A moment bootstrap for the Kondo–Heisenberg model on the square lattice with flux π at n = 1

Spin-½ electrons move on an infinite two-dimensional lattice with sites A and B in each cell. Each site i also has a localized spin ½, labelled i′. Each cell's bonds, with the far end's cell offset in brackets, are of two types:
  α: A–B, B–A(1,0), with t = 1
  β: A–A(0,1), with t = 1; B–B(0,1), with t = −1
Each site has four bonds.

  H = Σ_bonds [−t T_ij + J′ S_i′·S_j′] + Σ_sites J_K S_i·S_i′,

with T_ij = Σ_σ (c†_iσ c_jσ + h.c.), q_i = n_i − 1 and S_i the spin at i. Here J′ = 0.5 and J_K = 3. There is n = 1 electron per site, and e is the ground-state energy per site. Which families of operators raise the lower bound on e most?

Bounds on e are rounded outwards (lower ones down, upper ones up). Gaps and percentages come from the rounded bounds.

For any operators O_a, the matrix ⟨O_a† O_b⟩ is positive semidefinite. The expectation values (moments) of a ground state averaged over the symmetries of H, particle–hole included, obey this. So the least energy of all symmetric moments that do, and that have the given density, is a lower bound, which a sum of squares certifies. Symmetries may change signs of c, so within a type a hopping on a bond of opposite t counts with a minus sign. Sites are named by position, so B10 is site B of cell (1,0). The equation of motion
  [c↑(A11), H] = −[c↑(B01) + c↑(A10) + c↑(B11) + c↑(A12)] + 1.5(S(A11′)·σ c(A11))↑
suggests which O to try, with σ the Pauli matrices.

Positive density matrices on single bonds, kept throughout, give e ≥ −4.9825. At that optimum the amplitudes g = ⟨c†_i↑ c_j↑⟩ around the unprimed orbital of a site have Σg² = 4 × 0.4692² ≈ 0.881, above Pauli's limit ⟨n↑⟩(1 − ⟨n↑⟩) = 0.500 × 0.500 ≈ 0.250. Operators are taken from windows: those of radius 0 to 2, counted in bonds, around the sites A00 A01 hold 2, 8 and 18 sites. Taking as O every c_i and c†_i in the largest window gives −4.0370. That optimum has Σg² = 4 × 0.244² ≈ 0.238. The orbital is empty, spin up, spin down or doubly occupied with probabilities 0.067, 0.433, 0.433 and 0.067, for which Cauchy–Schwarz allows 0.433(√0.067 + √0.067)² ≈ 0.116, so no state has these moments. Adding b_iσ = (2n_i,−σ − 1)c_iσ and S_i′ c_i gives −3.2264. With windows of radius 0, 1 and 2 this bound is −4.9825, −3.2569 and −3.2264.

Upper bounds come from trial states. Uncorrelated sites, filled at random so as to minimize just the on-site terms, have energy −2.25. A Fermi sea among frozen local spins (hardly any net spin) gives e ≤ −2.3243. Separate strips holding 3/4 of the bonds, in matrix-product states of bond dimension 120, give e ≤ −2.6896. A gap is the distance from a lower bound to −2.6896, relative to the energy −2.25 + 2.6896 = 0.4396 gained over the uncorrelated sites.

Each round now tries every remaining family and keeps the best. One-site operators fill the window of radius 2, and the others that of radius 1, which has 9 bonds. Here a pair i, j is a bond; l is two bonds from i. Adjoints and all spin components are included, and an index may be primed. A ground state also has ⟨[H, O]⟩ = 0, which is tried for number-conserving O of low degree whose equation needs no new moments. Trials above a size limit were skipped. Each entry is the rise of the rounded lower bound, in percent of the distance 0.5368 from −3.2264 to the upper bound, and 0 stands for anything under 0.05.
family | new moments at first | round 1 | round 2 | round 3 | round 4 | round 5 | round 6
{n_i, n_i², S_i S_i′, S_i, c†_i c_j} | 243 | 17.3 | 0 | 0 | not tried | not tried | not tried
{c_i c_i, c_i c_j} | 39 | 0.4 | 0 | 0 | 0 | 0 | 0
q_i c_j | 70 | 1.0 | 2.6 | 1.1 | 0.7 | kept | kept
S_i c_j | 253 | 26.7 | kept | kept | kept | kept | kept
c†_i c_j c_j | 69 | 0.9 | 2.3 | 0.5 | 0.3 | 0.2 | kept
S_i S_j | 273 | 12.7 | 7.3 | 2.2 | kept | kept | kept
{c†_i b_j, b†_i b_j} | 142 | 0 | 0 | 0 | 0 | 0 | not tried
c†_i c_l | 74 | 0 | 0 | 0 | 0 | 0 | 0
S_i c_l | 501 | 0 | 14.8 | kept | kept | kept | kept
⟨[H, O]⟩ = 0 | 0 | 0 | 0.1 | 0.3 | 0.1 | 0.1 | 0.1
Once S_i c_j is in, the gain from S_i c_l grows from 0% to 14.8%. Once S_i c_j is in, the gain from q_i c_j grows from 1.0% to 2.6%. Most of what {n_i, n_i², S_i S_i′, S_i, c†_i c_j} offered in round 1 is also supplied by S_i c_j.

In the ladder each row adds to those above it. The last columns are some uncertified means at one optimum. Sums and limits use their unrounded values.
added | moments | largest matrix | seconds for this solve alone | lower bound | gap | S_i·S_i′ | T_ij on α | S_i′·S_j′ on α | T_ij on β | S_i′·S_j′ on β | Σg² | its Cauchy–Schwarz limit
bonds only | 48 | 10 | <0.1 | −4.9825 | 522% | −0.180 | 1.877 | −0.690 | 1.877 | −0.690 | 0.881 | 0.247
c_i | 57 | 18 | <0.1 | −4.0370 | 307% | −0.586 | 0.976 | −0.327 | 0.976 | −0.327 | 0.238 | 0.116
{b_i, S_i′ c_i} | 109 | 54 | <0.1 | −3.2264 | 122% | −0.419 | 0.735 | −0.500 | 0.734 | −0.500 | 0.135 | 0.195
S_i c_j | 362 | 90 | 0.3 | −3.0830 | 89% | −0.400 | 0.743 | −0.407 | 0.735 | −0.402 | 0.137 | 0.213
S_i c_l | 938 | 138 | 1 | −3.0038 | 71% | −0.394 | 0.738 | −0.368 | 0.722 | −0.356 | 0.133 | 0.208
S_i S_j | 1202 | 138 | 2 | −2.9919 | 69% | −0.427 | 0.701 | −0.319 | 0.691 | −0.316 | 0.121 | 0.196
q_i c_j | 1361 | 156 | 3 | −2.9884 | 68% | −0.428 | 0.699 | −0.316 | 0.689 | −0.314 | 0.120 | 0.200
c†_i c_j c_j | 1537 | 174 | 4 | −2.9875 | 68% | −0.427 | 0.700 | −0.317 | 0.691 | −0.315 | 0.121 | 0.200
⟨[H, O]⟩ = 0 | 1537 | 174 | 3 | −2.9869 | 68% | −0.432 | 0.696 | −0.312 | 0.682 | −0.311 | 0.119 | 0.200
A spin with four neighbours has Σ_j S_i·S_j ≥ −1.5. In the row '{b_i, S_i′ c_i}', the unprimed orbital of a site holds a spin with probability 0.734, which allows −1.101, yet the sum is −1.202. The later rows respect this to 0.01 on that orbital.

From the bound −2.9869 after round 6, leaving out {b_i, S_i′ c_i} costs 0.2117; S_i c_j costs 0.1430; c_i costs 0.0533; S_i c_l costs 0.0528; S_i S_j costs 0.0045; q_i c_j costs 0.0018; c†_i c_j c_j costs 0.0012; ⟨[H, O]⟩ = 0 costs 0.0006.

The gap 0.2973 of the best bound splits among the terms of H by the difference of their uncertified means (each T as on the first bond of its type):
term | coefficient per site | mean in the bound | in the best trial state | part of the gap
S_i·S_i′ | 3 | −0.43234 | −0.56836 | −0.4081
T_ij on α bonds | −1 | 0.69581 | 0.30644 | 0.3894
S_i′·S_j′ on α bonds | 0.5 | −0.31241 | −0.08316 | 0.1146
T_ij on β bonds | −1 | 0.68233 | 0.56463 | 0.1177
S_i′·S_j′ on β bonds | 0.5 | −0.31090 | −0.14374 | 0.0836
These approximate parts add up to 0.2972.

Result: −2.9869 ≤ e ≤ −2.6896, a gap of 68%. The best mean-field energy found, −2.3243, is too high by 0.3653 to 0.6626.